One electron on the bare nuclei of CH₄N₂O₂ (SMILES NC[N+](=O)[O-])

The 9 nuclei of CH₄N₂O₂ are fixed by this idealized Z-matrix, in bohr and degrees:
N1
C2 N1 2.8
N3 C2 2.9 N1 104
O4 N3 2.35 C2 117 N1 90
O5 N3 2.35 C2 117 N1 −90
H6 N1 1.95 C2 109 N3 −55
H7 N1 1.95 C2 109 N3 55
H8 C2 2.05 N1 112 H6 −175
H9 C2 2.05 N1 112 H6 60
One nonrelativistic electron in ℝ³ has H = −½Δ − Σ Zᵢ/rᵢ in atomic units. We enclose the deepest levels of this ion, CH₄N₂O₂³⁹⁺.

Bounds are rounded outwards (lower ones down, upper ones up). Percentages come from the printed numbers.

Near a nucleus Z, the other 8 attract by Φ + U₁ + U₂ + …, where the multipole Uₗ has the angular mean square (Mₗrˡ)²/(2l+1), so M₁ is the field. Its 1s level should be near e = −Z²/2 − Φ. Distances are shown rounded, but all sums use them unrounded.
N1: Φ = 6/2.8 + 7/4.49 + 2×8/5.77 + 2×1/1.95 + 2×1/4.04 ≈ 7.993, so e ≈ −32.493. The fields, 0.77 from C2, 0.35 from N3, 0.26 from H6, 0.26 from H7 and 4 more, combine to M₁ = 1.51; M₂ = 0.249 and M₃ = 0.179.
C2: Φ = 7/2.8 + 7/2.9 + 2×8/4.49 + 2×1/3.90 + 2×1/2.05 ≈ 9.969, so e ≈ −27.969. The fields, 0.89 from N1, 0.83 from N3, 0.40 from O4, 0.40 from O5 and 4 more, combine to M₁ = 1.40; M₂ = 0.246 and M₃ = 0.259.
N3: Φ = 7/4.49 + 6/2.9 + 2×8/2.35 + 2×1/4.74 + 1/4.11 + 1/4.01 ≈ 11.351, so e ≈ −35.851. The fields, 1.4 from O4, 1.4 from O5, 0.71 from C2, 0.35 from N1 and 4 more, combine to M₁ = 0.300; M₂ = 0.824 and M₃ = 0.495.
O4: Φ = 7/5.77 + 6/4.49 + 7/2.35 + 8/4.19 + 1/5.24 + 1/6.33 + 1/6.09 + 1/4.67 ≈ 8.166, so e ≈ −40.166. The fields, 1.3 from N3, 0.46 from O5, 0.30 from C2, 0.21 from N1 and 4 more, combine to M₁ = 2.15; M₂ = 0.660 and M₃ = 0.241.
O5: Φ = 7/5.77 + 6/4.49 + 7/2.35 + 8/4.19 + 1/6.33 + 1/5.24 + 1/4.82 + 1/6.02 ≈ 8.161, so e ≈ −40.161. The fields, 1.3 from N3, 0.46 from O4, 0.30 from C2, 0.21 from N1 and 4 more, combine to M₁ = 2.15; M₂ = 0.661 and M₃ = 0.241.

Cutting space into disjoint balls and their exterior, with Neumann conditions, lowers every level. For a nucleus alone in a ball of radius d, the slopes of hydrogen's regular s and p solutions at Zd give floors, in units of Z²: O (d = 0.7) has its first two levels above −0.503×64 and −0.181×64; N (d = 0.8) has its first two levels above −0.503×49 and −0.181×49; C (d = 0.9) has its first two levels above −0.504×36 and −0.183×36; H (d = 0.5) has no level under −3.056. In N3's ball the others attract by at most Σ Z/(distance − 0.8) ≈ 7/3.69 + 6/2.1 + 2×8/1.55 + 2×1/3.94 + 1/3.31 + 1/3.21, which rounds up to 16.2. The exterior's potential is harmonic, so it is lowest on some ball's surface. For each ball, here are that attraction, the floors under its first two levels, and the floor under the potential on its surface.
ball | others | first | second | surface
N1 | 10.5 | −35.2 | −19.4 | −19.3
C2 | 14.1 | −32.3 | −20.7 | −20.8
N3 | 16.2 | −40.9 | −25.1 | −25.0
O4, O5 | 10.4 | −42.6 | −22.0 | −21.9
H6 (the worst H) | 12.2 | −15.3 | – | −14.2
So at most 5 levels lie under ρ = −25.1, set by N3's second level, and the ground energy is at least −42.6, against −800 for the united atom.

With that count, Temple's lower bound lies about σ²/(−25.1 − e) under the energy of a trial function with variance σ². A plain 1s has σ² ≈ M₁²/Z² + 9M₂²/2Z⁴ + 45M₃²/Z⁶. The factor 1 + Σ Uₗ(1/(lZ²) + r/((l+1)Z)), over l ≤ L, cancels those multipoles and gains about 9M₁²/4Z⁴ + 15M₂²/2Z⁶ + 525M₃²/8Z⁸.
N1: σ² ≈ 1.51²/49 + 0.249²/534 + 0.179²/2614 ≈ 0.047, and with every remainder bounded it is at most 0.047, costing 0.047/7.39 = 0.0064. Polarizing gains 0.0021 + 4.0×10⁻⁶ + 3.6×10⁻⁷, and leaves σ² ≤ 0.00023, 5.5×10⁻⁵, 4.0×10⁻⁵ for L = 1, 2, 3.
C2: σ² ≈ 1.40²/36 + 0.246²/288 + 0.259²/1037 ≈ 0.055, and with every remainder bounded it is at most 0.056, costing 0.056/2.87 = 0.020. Polarizing gains 0.0034 + 9.7×10⁻⁶ + 2.6×10⁻⁶, and leaves σ² ≤ 0.00048, 0.00020, 0.00012 for L = 1, 2, 3.
N3: σ² ≈ 0.300²/49 + 0.824²/534 + 0.495²/2614 ≈ 0.0032, and with every remainder bounded it is at most 0.0033, costing 0.0033/10.8 = 0.00031. Polarizing gains 8.4×10⁻⁵ + 4.3×10⁻⁵ + 2.8×10⁻⁶, and leaves σ² ≤ 0.0015, 0.00012, 5.9×10⁻⁶ for L = 1, 2, 3.
O4: σ² ≈ 2.15²/64 + 0.660²/910 + 0.241²/5825 ≈ 0.073, and with every remainder bounded it is at most 0.074, costing 0.074/15.1 = 0.0049. Polarizing gains 0.0025 + 1.2×10⁻⁵ + 2.3×10⁻⁷, and leaves σ² ≤ 0.00075, 6.9×10⁻⁵, 5.3×10⁻⁵ for L = 1, 2, 3.
O5: σ² ≈ 2.15²/64 + 0.661²/910 + 0.241²/5825 ≈ 0.073, and with every remainder bounded it is at most 0.074, costing 0.074/15.1 = 0.0049. Polarizing gains 0.0025 + 1.3×10⁻⁵ + 2.3×10⁻⁷, and leaves σ² ≤ 0.00075, 6.9×10⁻⁵, 5.3×10⁻⁵ for L = 1, 2, 3.

Lehmann's method treats the 5 functions together: if (H−λ)(H−ρ) is negative on the span of m of them, m levels lie between λ and ρ. Terms between sites are bounded by Cauchy–Schwarz. This and Ritz's upper bounds take 0.5 s of interval arithmetic. The table has each level's enclosure without polarization, its widths before rounding as L grows, and the best enclosure.
level | near | L=0 | widths at L=1, 2, 3 | best | width/Φ
1 | O4 | [−40.1712, −40.1662] | 5×10⁻⁵, 4×10⁻⁶, 3×10⁻⁶ | [−40.168841, −40.168837] | 5×10⁻⁵%
2 | O5 | [−40.1662, −40.1613] | 5×10⁻⁵, 4×10⁻⁶, 3×10⁻⁶ | [−40.163879, −40.163874] | 6×10⁻⁵%
3 | N3 | [−35.85088, −35.85057] | 0.0001, 1×10⁻⁵, 6×10⁻⁷ | [−35.8507068, −35.8507061] | 6×10⁻⁶%
4 | N1 | [−32.4992, −32.4927] | 3×10⁻⁵, 7×10⁻⁶, 5×10⁻⁶ | [−32.494905, −32.494899] | 8×10⁻⁵%
5 | C2 | [−27.989, −27.969] | 0.0002, 6×10⁻⁵, 4×10⁻⁵ | [−27.97288, −27.97283] | 0.0005%

Only the rounding of the Z-matrix makes Φ differ within {O4, O5}, which symmetry would make equivalent. The N levels spread over at least 3.35, from N3 up to N1. To more digits C2's e is in [−27.9694199, −27.9694198], so level 5 lies between 0.00341 and 0.00347 below it. The balls' −42.6 was 6.1% too low.